Bound states of a waveguide junction with three leads

· · · · A · · · ·
· · · · B · · · ·
· · ← C D E · · ·
· · · F · G H · ↑
· · · · · · I J K
· · · · · L M · ·
N O P Q R S · · ·
· · · T · · · · ·
· · ← U · · · · ·

The lettered columns are 1, 2, 2, 2, 2, 1, 1, 2 and 1 wide, and the rows, from the top, 2, 1, 2, 1, 2, 1, 2, 1 and 2 high. Each arrow continues its row or column to infinity. With hard walls, bound the eigenvalues λₙ of −∇² below the continuum.

Bounds are rounded outwards (lower ones down, upper ones up). Gaps and binding energies come from the printed numbers.

The leads are 1 and 2 wide, so the continuum's edge is π²/4 = 2.467401. Cutting off the leads and separating these pieces, with Neumann conditions on all sides that aren't entirely wall, can only lower any level that lies below the edge:

piece | size | hard on | levels/π²
AB | 2×3 | left, right, top | too high: (1/2)² + (1/6)² = 5/18
CF | 2×3 | bottom, top | 0 + (1/3)² = 1/9; too high: (1/2)² + (1/3)² = 13/36
D | 2×2 | bottom | 0 + (1/4)² = 1/16; too high: (1/2)² + (1/4)² = 5/16
E | 1×2 | right, top | too high: (1/2)² + (1/4)² = 5/16
GH, LM | 2×1 | left, right | too high: (1/2)² + 0 = 1/4
I | 1×2 | left | too high: (1/2)² + 0 = 1/4
J, R | 2×2 | bottom, top | too high: 0 + (1/2)² = 1/4
K, S | 1×2 | right, bottom | too high: (1/2)² + (1/4)² = 5/16
NOP | 5×2 | left, bottom, top | too high: (1/10)² + (1/2)² = 13/50
QTU | 2×5 | bottom, top | 0 + (1/5)² = 1/25; 0 + (2/5)² = 4/25; too high: (1/2)² + (1/5)² = 29/100

With four values below 1/4, at most four levels lie there. Hard walls around NOPQRS give 13/50, too high to show binding.

Cut each lead off. A hard wall at the cut raises the levels. A Robin wall with the coefficient κ = √(t − ε), where t is that lead's threshold, can only lower any level that lies below the energy ε. With ε at the edge, finite elements (Lehmann–Goerisch from below, Ritz from above) bracket the count:

lead kept, in widths | Robin levels ≥ | hard levels ≤ | count | time
0 | 1.742, 1.860, 2.323, 2.325, 2.787 | 1.978, 1.994, 2.776 | 2 to 4 | 0.6 s
1/2 | 1.855, 1.935, 2.372, 2.388, 2.785 | 1.903, 1.960, 2.559 | 2 to 4 | 0.6 s
3/2 | 1.877, 1.946, 2.395, 2.415, 2.771 | 1.880, 1.949, 2.442, 2.491 | 3 to 4 | 0.6 s

Putting ε at each level gives the lower bounds below, and trial tails that decay at the rate κ give the upper ones. Binding is the edge minus the upper bound.

n | widest lead's κ | lower | upper | binding/edge | gap/binding
1 | 0.7671 | 1.87874 | 1.87880 | 23.9% | 0.010%
2 | 0.7207 | 1.94769 | 1.94775 | 21.1% | 0.012%
3 | 0.2365 | 2.41132 | 2.41140 | 2.27% | 0.14%
4 | 0.1782 | 2.43555 | 2.43561 | 1.29% | 0.19%

So exactly four levels lie below the edge, and the hard walls miss one. The maps give the trial probabilities in percent (uncertified), with the sign of ψ, or ± where both signs matter.

n = 1, with 4% in the leads:
 ·  ·  ·  ·  2  ·  ·  ·  ·
 ·  ·  ·  ·  8  ·  ·  ·  ·
 ·  ·  · 38 43  2  ·  ·  ·
 ·  ·  ·  3  · <1 <1  ·  ·
 ·  ·  ·  ·  ·  · <1 <1 <1
 ·  ·  ·  ·  · <1 <1  ·  ·
<1 <1 <1 <1 <1 <1  ·  ·  ·
 ·  ·  · <1  ·  ·  ·  ·  ·
 ·  ·  · <1  ·  ·  ·  ·  ·

n = 2, with 2% in the leads:
  ·   ·   ·   ·  <1   ·   ·   ·   ·
  ·   ·   ·   ·  <1   ·   ·   ·   ·
  ·   ·   ·  <1  <1  <1   ·   ·   ·
  ·   ·   ·  <1   ·  <1  <1   ·   ·
  ·   ·   ·   ·   ·   ·  <1  <1  <1
  ·   ·   ·   ·   ·  <1  <1   ·   ·
 <1  +1  +9 +53  +8  <1   ·   ·   ·
  ·   ·   · +16   ·   ·   ·   ·   ·
  ·   ·   · +11   ·   ·   ·   ·   ·

n = 3, with 35% in the leads:
  ·   ·   ·   ·  −3   ·   ·   ·   ·
  ·   ·   ·   ·  −9   ·   ·   ·   ·
  ·   ·   · +26 −22  −2   ·   ·   ·
  ·   ·   ·  +3   ·  <1  <1   ·   ·
  ·   ·   ·   ·   ·   ·  <1  <1  <1
  ·   ·   ·   ·   ·  <1  <1   ·   ·
 <1  <1  <1  <1  <1  <1   ·   ·   ·
  ·   ·   ·  <1   ·   ·   ·   ·   ·
  ·   ·   ·  <1   ·   ·   ·   ·   ·

n = 4, with 55% in the leads:
  ·   ·   ·   ·  <1   ·   ·   ·   ·
  ·   ·   ·   ·  <1   ·   ·   ·   ·
  ·   ·   ·  <1  <1  <1   ·   ·   ·
  ·   ·   ·  <1   ·  <1  <1   ·   ·
  ·   ·   ·   ·   ·   ·  <1  <1  <1
  ·   ·   ·   ·   ·  <1  <1   ·   ·
 <1  −1  −4  −7  −3  <1   ·   ·   ·
  ·   ·   ·  +2   ·   ·   ·   ·   ·
  ·   ·   · +28   ·   ·   ·   ·   ·